The low levels of LiH₃⁵⁺ as a fork

Nucleus 1 (charge 3) is at (0,0,0); nuclei 2,3 (charge 1) are at height z = 2.4, 1.5 from the z axis, at azimuths 0° and 180°; nucleus 4 (charge 1) is at (0,0,−3). They are held fixed. An electron in ℝ³, at distances r₁, …, r₄ from them, has H = −½Δ − 3/r₁ − 1/r₂ − 1/r₃ − 1/r₄ in atomic units. Which levels lie below −2, and in what order?

Bounds are rounded outwards (lower ones down, upper ones up). Gaps come from the printed bounds, as does the estimate's percentage error, which is rounded down.

The point group C₂v makes the sites within {2,3} equivalent. Its 4 symmetry sectors are named here by a function that belongs to each, about the centroid, (s) being the invariant one. The second level of (s) is called 2(s). One s orbital on each of the 4 sites spans 3×(s) and (x), and the 12 p orbitals span 4×(s), 4×(x), 3×(y) and (xy).

Charge 3 alone has shells at −9/2, −9/8 and −1/2, and the others add −1.04 at its site. First-order perturbation theory within each shell is uncertified, and its states needn't resemble the true ones. Matched to each sector's levels by rank, it puts 1(s) near −5.540, 2(s) near −2.309, 1(x) near −2.125, 3(s) near −2.095 and 1(y) near −2.082.

By Birman–Schwinger, the levels below −(2)²/2 are as many as the eigenvalues above 2 of Σ ZᵢPᵢₙ/n, where Zᵢ is site i's charge and Pᵢₙ projects on its shell n of Sturmians (hydrogen orbitals with exponent 2) in the inner product of −½Δ + 2. Past shell N, replacing 1/n by 0 can only lower that count, and by 1/(N+1) only raise it. The larger count is finite once 6/(N+1) < 2, from N = 3 on. Interval arithmetic gives these numbers of levels in each sector, and of states in all:
N | (s) | (x) | (y) | others | states | time
2 | ≥1 | ≥0 | ≥0 | ≥0 | ≥1 | 10 ms
3 | 1–5 | 0–2 | 0–1 | 0 | 1–8 | 40 ms
4 | 2–5 | 0–2 | 0–1 | 0 | 2–8 | 40 ms
6 | 3 | 1 | 0–1 | 0 | 4–5 | 80 ms
8 | 3 | 1 | 1 | 0 | 5 | 0.2 s
So exactly 5 states, not counting spin, lie below −2.

Moving the exponent from 2 until a count changes encloses each level E.
level | N=4 (0.2 s) | N=8 (0.4 s) | N=13 (4.7 s) | functions | last gap/(−E)
1(s) | [−6.49, −4.58] | [−5.75, −5.25] | [−5.61, −5.44] | 959 | 3%
2(s) | [−2.60, −2.07] | [−2.429, −2.363] | [−2.408, −2.389] | 959 | 0.8%
3(s) | [−2.41, −1.72] | [−2.20, −2.09] | [−2.166, −2.131] | 959 | 2%
1(x) | [−2.36, −1.79] | [−2.198, −2.152] | [−2.1866, −2.1784] | 861 | 0.4%
1(y) | [−2.28, −1.70] | [−2.111, −2.063] | [−2.0992, −2.0907] | 770 | 0.4%
Of 7 pairs of levels in different sectors, these columns order 2, 5 and 7. N = 13 proves 1(s) < 2(s) < 1(x) < 3(s) < 1(y).

The first excitation, to 2(s), costs between 3.03 and 3.23. Among the pairs of levels in different sectors that the first-order estimate orders, these bounds confirm 7 and reverse none. The estimate −2.309 for 2(s) is at least 3.3% too high.

With all lengths times 0.5, N = 13 gives 1(s) in [−6.607, −6.559], 2(s) in [−3.5094, −3.5006], 1(x) in [−3.0283, −3.0250], 3(s) in [−2.937, −2.914] and 1(y) in [−2.7870, −2.7853]. So these levels have the same order at both sizes.